Entropy of the five-colouring problem on a three-dimensional net with coordination 2, 3, 4 and 5

The infinite net has sites A, B, C and D in each cell (x,y,z). The bonds are A–B, A–D, A–D(0,0,−1), B–C, C–D(1,0,0), C–D(0,−1,0), C–D(1,−1,0) and their translates, where a bare letter means cell 0. Each site has one of the colours a, b, c, d, e, and δᵢⱼ is 1 for equal colours and 0 otherwise. The Boltzmann weight has a factor (1 − δᵢⱼ) for each bond. Z sums these weights on a box of N sites with free boundaries. Bound p = lim (ln Z)/N, the entropy per site.

Bounds are rounded outwards (lower ones down, upper ones up), and the gaps between them come from the printed numbers.

Give the states a, b, c, d, e independent probabilities (1/3, 1/3, 1/3, 0, 0) on A and C; (0, 0, 0, 1/2, 1/2) on B and D, which breaks no exclusion. No state has an entropy above p, so p ≥ 0.8958.

Order the sites by z, then y, then x, then letter, and write the weight as a product of one factor W per site, which depends on that site and on a few earlier ones, its shield. Summing over the last site turns its W into a number R(shield), and so on backwards, so each site multiplies Z by between min R and max R. Moving a positive factor from some sites in one W to their translates in another leaves p unchanged, and can make R more even. Each site is numbered 0, and its shield 1, 2, … is the first k of its list, but always includes those before the semicolon, with which it interacts.
A: D(0,0,−1); C(−1,0,0), D(−1,0,0), D(1,−1,0), D(0,−1,0), D(0,1,−1), D(1,0,−1)
B: A; D(1,−1,0), D(0,−1,0), D(1,0,−1), C(−1,0,0), D(2,−1,0), D(1,1,−1)
C: B, D(1,−1,0), D(0,−1,0); D(1,0,−1), A, C(−1,0,0), D(2,−1,0)
D: A, C(−1,0,0); D(−1,0,0), C, D(0,1,−1), D(1,1,−1), D(1,0,−1)
Shield states are listed up to permuting the colours. States that break an exclusion within the shield cannot occur, and are left out.

With nothing moved, only the sites that interact with site 0 matter.
A: W = (1 − δ₀₁), and R = 4 always.
B: W = (1 − δ₀₁), and R = 4 always.
C: W = (1 − δ₀₁)(1 − δ₀₂)(1 − δ₀₃), so R(aaa) = 4, R(aab) = R(aba) = R(abb) = 3, R(abc) = 2.
D: W = (1 − δ₀₁)(1 − δ₀₂), so R(aa) = 4, R(ab) = 3.
Hence 4 × 4 × 2 × 3 ≤ e^(4p) ≤ 4 × 4 × 4 × 4, and 1.141 ≤ p ≤ 1.387.

At k = 2, move factors from 1,2 of C to 0,2 of B and 1,2 of D to 0,2 of A.
A: W = (1 − δ₀₁) · (4/3)^δ₀₂, so R(aa) = 4, R(ab) = 4/3 + 3 = 13/3.
B: W = (1 − δ₀₁) · (4/3)^δ₀₂, so R(aa) = 4, R(ab) = 4/3 + 3 = 13/3.
C: W = (1 − δ₀₁)(1 − δ₀₂)(1 − δ₀₃) · (3/4)^δ₁₂, so R(aaa) = R(aba) = R(abb) = 4×3/4 = 3, R(aab) = 3×3/4 = 9/4, R(abc) = 2.
D: W = (1 − δ₀₁)(1 − δ₀₂) · (3/4)^δ₁₂, and R = 4×3/4 = 3 always.
Hence 4 × 4 × 2 × 3 ≤ e^(4p) ≤ 13/3 × 13/3 × 3 × 3, and 1.141 ≤ p ≤ 1.283.

At k = 4, move factors from 1,2 of A to 4,0 of C; 1,2 of B to 0,4 of A; 1,2 of C to 0,2 of B; 1,3 of C to 0,3 of B; 2,3 of C to 0,3 of D and 1,2 of D to 0,2 of A.
A: W = (1 − δ₀₁) · (13/12)^δ₁₂ · (13/14)^δ₀₄ · (4/3)^δ₀₂, so R(aaab) = R(aabb) = R(aabc) = 169/168 + 3×13/12 = 715/168, R(abab) = R(abbb) = R(abcb) = 26/21 + 3 = 89/21, R(abac) = R(abbc) = R(abcc) = R(abcd) = 4/3 + 13/14 + 2 = 179/42, and otherwise R = 13/3.
B: W = (1 − δ₀₁) · (14/13)^δ₁₂ · (5/4)^(δ₀₂ + δ₀₃), so R(aaaa) = R(aaab) = 4×14/13 = 56/13, R(aaba) = R(aabb) = R(aabc) = 35/26 + 3×14/13 = 119/26, R(abaa) = R(abab) = R(abac) = 5/4 + 3 = 17/4, R(abba) = R(abbb) = R(abbc) = 25/16 + 3 = 73/16, and otherwise R = 9/2.
C: W = (1 − δ₀₁)(1 − δ₀₂)(1 − δ₀₃) · (12/13)^δ₀₄ · (4/5)^(δ₁₂ + δ₁₃ + δ₂₃), so R(aaaa) = 4×0.512 = 2.048, R(aaab) = 0.473 + 3×0.512 = 2.009, R(aabc) = R(abac) = R(abbc) = 0.738 + 2×0.800 = 2.338, R(abca) = R(abcb) = R(abcc) = 2 = 2.000, R(abcd) = 0.923 + 1 = 1.923, and otherwise R = 2.400.
D: W = (1 − δ₀₁)(1 − δ₀₂) · (5/4)^δ₀₃ · (3/4)^δ₁₂, so R(aaba) = R(aabb) = R(aabc) = 15/16 + 3×3/4 = 51/16, R(abca) = R(abcb) = R(abcc) = R(abcd) = 5/4 + 2 = 13/4, and otherwise R = 3.
Hence, rounding outwards, 89/21 × 17/4 × 1.923 × 3 ≤ e^(4p) ≤ 13/3 × 119/26 × 2.400 × 13/4, and 1.160 ≤ p ≤ 1.261.

Next, arbitrary moved factors are optimized for each side separately, the lower one by a local search. The upper bound is then the Markov entropy decomposition, which replaces the entropy per site by that of a site given its shield. Gaps are relative to Δ ≈ 1.22, the midpoint of the best bounds.
k | shield states | p ≥ | p ≤ | gap/Δ | time
1 | 9 | 1.141 | 1.387 | 20% | 0.2 s
2 | 11 | 1.147 | 1.283 | 11% | 0.3 s
3 | 20 | 1.174 | 1.239 | 5.3% | 0.3 s
4 | 60 | 1.196 | 1.239 | 3.5% | 0.4 s
5 | 163 | 1.209 | 1.236 | 2.2% | 0.9 s
6 | 615 | 1.212 | 1.230 | 1.5% | 7 s
7 | 2,664 | 1.214 | 1.226 | 0.98% | 2 s

The Bethe approximation, 1.2189, is not excluded by the bounds. At k = 5, the upper bound is 1.387 with nothing moved, no better with one-site factors, 1.253 with pairs and 1.236 with triples, as with all factors.